Casimir bounds for Ni₅Cu₂ as a 7-site fragment of the body-centred cubic lattice

Sites 1, 7 are Cu²⁺ (s = 1/2); sites 2…6 are Ni²⁺ (s = 1). H = Σ J Sᵢ·Sⱼ over 10 bonds (model values, cm⁻¹):
J = 40 on 1–3, 1–4, 1–5, 1–6, 3–7, 4–7, 5–7, 6–7
J = 10 on 2–5, 2–6
Bound E₀, the lowest of its 972 energies, by splitting H into solvable pieces.

Bounds are rounded outwards (lower ones down, upper ones up). Gaps, the slack and its shares come from the printed numbers.

If H is a sum of pieces, E₀ is at least the sum of their lowest eigenvalues. S(A) sums the spins on the sites A, so S(A)² = Σ s(s+1) + 2Σ Sᵢ·Sⱼ. Two such spins of sizes a and b, coupled to c (written a ⊗ b → c), have S(A)·S(B) = [c(c+1) − a(a+1) − b(b+1)]/2. Images are under the 8 symmetries generated by (3 4), (5 6) and (1 7).

Minimizing each bond, E₀ ≥ −8×40×(1/2)×(1 + 1) − 2×10×1×(1 + 1) = −360. That would need S₁·S(3,4,5,6) = −4×1 = −4, below its minimum −2.5.

A star is a site with some of its neighbours. A linear program shares the couplings among stars:
  40 S₁·S(3,4,5,6) ≥ −40×(1/2)×(4 + 1) = −100; likewise S₇·S(3,4,5,6)
  10 S₂·S(5,6) ≥ −10×1×(2 + 1) = −30
So E₀ ≥ −2×100 − 30 = −230. Bicliques such as S(1,7)·S(3,4,5,6) gain nothing.

Any state's mean energy bounds E₀ from above. A collinear state with 3, 4, 5, 6 down satisfies every bond and gives −8×20 − 2×10 = −180. In a coupled state Sᵢ acts as gᵢS(A) (projection theorem), with g = 1 at first. Joining A to B adds the energy K times the product S(A)·S(B), where K = Σ J gᵢgⱼ over the bonds between them:
  Align S(1,2,7) to 2: g = 1/4 for s = 1/2 and 1/2 for s = 1.
  Align S(3,4,5,6) to 4: g = 1/4.
  S(1,2,7) with S(3,4,5,6), 2 ⊗ 4 → 2: product (6 − 6 − 20)/2 = −10, K = 8×40×(1/4)×(1/4) + 2×10×(1/4)×(1/2) = 22.5, energy −225.
So E₀ ≤ −225, with S = 2.

method | certified E₀ | relative gap to −226.51
10 bonds | ≥ −360.00 | 59%
+ 33 stars | ≥ −230.00 | 1.5%
+ 14 bicliques | ≥ −230.00 | 1.5%
+ mixtures of S(A)², S(B)², S(A)·S(B) (<0.1 s) | ≥ −230.00 | 1.5%
SDP, ⟨O†O⟩ ≥ 0 for O linear in the spins (9 moments, <0.1 s) | ≥ −431.92 | 91%
SDP, O quadratic (63 moments, <0.1 s) | ≥ −226.66 | 0.066%
collinear | ≤ −180.00 | 21%
coupled | ≤ −225.00 | 0.67%
diagonalization (blocks ≤ 55, <0.1 s) | −226.52 to −226.51 | 0

Uncertified ⟨Sᵢ·Sⱼ⟩, averaged over images, in the ground state (coupled state in brackets): −0.629 (−0.625) on 1–3, −0.614 (−0.625) on 1–5, −1.378 (−1.250) on 2–5. The last split's slack, −226.51 + 230 = 3.49, divides among its pieces by how far their means in that state (from unrounded correlations) exceed their minima:
piece | mean | minimum | share with images
10 S₂·S(5,6) | −27.57 | −30 | 70%
40 S₁·S(3,4,5,6) | −99.475 | −100 | 30%

Diagonalization finds S = 2 for the ground state. It puts other total spins, led by 3, above −208.41, so at least 18.1 cm⁻¹ higher.